Young-diagram inequalities for an SU(3) strip with three sites, one triangle and one pentagon per cell

For each n ∈ ℤ, the sites aₙ, bₙ and cₙ have three states (colours), P swaps two sites, and

H = Σₙ [P(aₙ, bₙ) + P(bₙ, cₙ) + P(aₙ, cₙ) + P(bₙ, bₙ₊₁) + P(cₙ, aₙ₊₂)].

Bound the ground-state energy per cell, e, in exact rationals.

Bounds are rounded outwards (lower ones down, upper ones up), but values after ≈ are rounded to the nearest. The gap and percentages come from the printed bounds.

Averaged over n, let x = ⟨P(aₙ, bₙ) + P(bₙ, cₙ)⟩/2, y = ⟨P(aₙ, cₙ)⟩, z = ⟨P(bₙ, bₙ₊₁)⟩ and u = ⟨P(cₙ, aₙ₊₂)⟩, so that e = 2x + y + z + u. A block here is two groups of sites, with one coupling inside each and one between them. The sum P(A) of all swaps in a group equals Σ(column − row) over the boxes of its Young diagram, which has at most three rows and is written by row lengths. The swaps across are P(A; B) = P(A ∪ B) − P(A) − P(B), and α⊗β → γ gives the diagrams of A, B and A ∪ B. A block's lowest level, averaged over its images under the lattice's symmetries, is a linear inequality on the means, and a linear program combines these.

Single bonds give x ≥ −1, y ≥ −1, z ≥ −1 and u ≥ −1, so e ≥ −2 − 1 − 1 − 1 = −5. Such blocks of three gain nothing in x, y, z and u alone.

Blocks of four sites:
- P(a₁, b₁, a₃; c₁) is least for [21]⊗[1] → [211], at −2 − 0 = −2, so x + y + u ≥ −2 (the last optimum had −3).
- P(a₁, c₁, b₂; b₁) is least for [21]⊗[1] → [211], at −2 − 0 = −2, so 2x + z ≥ −2 (was −3).
- P(b₁, a₂, b₃; b₂) is least for [21]⊗[1] → [211], at −2 − 0 = −2, so x + 2z ≥ −2 (was −3).
Then e = (x + y + u) + (1/3)(2x + z) + (1/3)(x + 2z) ≥ −2 − 2/3 − 2/3 = −10/3 ≈ −3.3333. An optimal point is x = −2/3, y = −1, z = −2/3, u = −1/3.

Blocks of five sites:
- P(b₁, a₂, c₂, b₃; b₂) is least for [22]⊗[1] → [221], at −2 − 0 = −2, tied with [31]⊗[1] → [311], so x + z ≥ −1 (was −4/3).
Then e = (x + y + u) + (x + z) ≥ −2 − 1 = −3. An optimal point is x = 0, y = −1, z = −1, u = −1. Such blocks of six gain nothing in x, y, z and u alone.

All two-group blocks of up to six among nine consecutive sites (ordered a₁, b₁, c₁, a₂, …), with 16 unknowns, stay at −3.

From above, take products of antisymmetrized blocks. A swap is −1 inside one, and between blocks its mean is the chance of equal colours. Periods of 1, 2, 3 and 4 cells were searched.
- Single sites, repeated every two cells: give colour 1 to a₁, a₂, colour 2 to b₁, c₂ and colour 3 to c₁, b₂. Then x = 0, y = 0, z = 0 and u = 0, so e ≤ 0.
- Pairs, repeated every two cells: antisymmetrize b₁c₁ in colours {1, 2} and b₂c₂ in colours {2, 3}; give colour 1 to a₂ and colour 3 to a₁. Then x = (2×0 − 2×1)/4 = −1/2, y = 0, z = 1/4 and u = 0, so e ≤ −3/4 = −0.75.
- Up to three sites, repeated every cell: antisymmetrize a₁b₁c₁ in a singlet. Then x = −1, y = −1, z = 1/3 and u = 1/3, so e ≤ −7/3 ≈ −2.3333.

Numerically, weighted clusters of 9 sites certify e ≥ −2.888 (0.5 s for the best cluster tried), and a matrix-product state of bond dimension 32 certifies e ≤ −2.619 (5 s). The gap between the rational bounds −3 and −7/3 is 0.667, about 16% of the best upper bound's depth below the infinite-temperature energy of 5/3.

The matrix-product state has x = −0.900, y = −0.928, z = 0.051 and u = 0.058 (uncertified).

With coupling J on the u bonds, e = 2x + y + z + Ju. The inequalities above give:

J | optimal x, y, z, u | e ≥
0 to 1 | −1, −1, 0, 0 | −3
1 to 4 | 0, −1, −1, −1 | −2 − J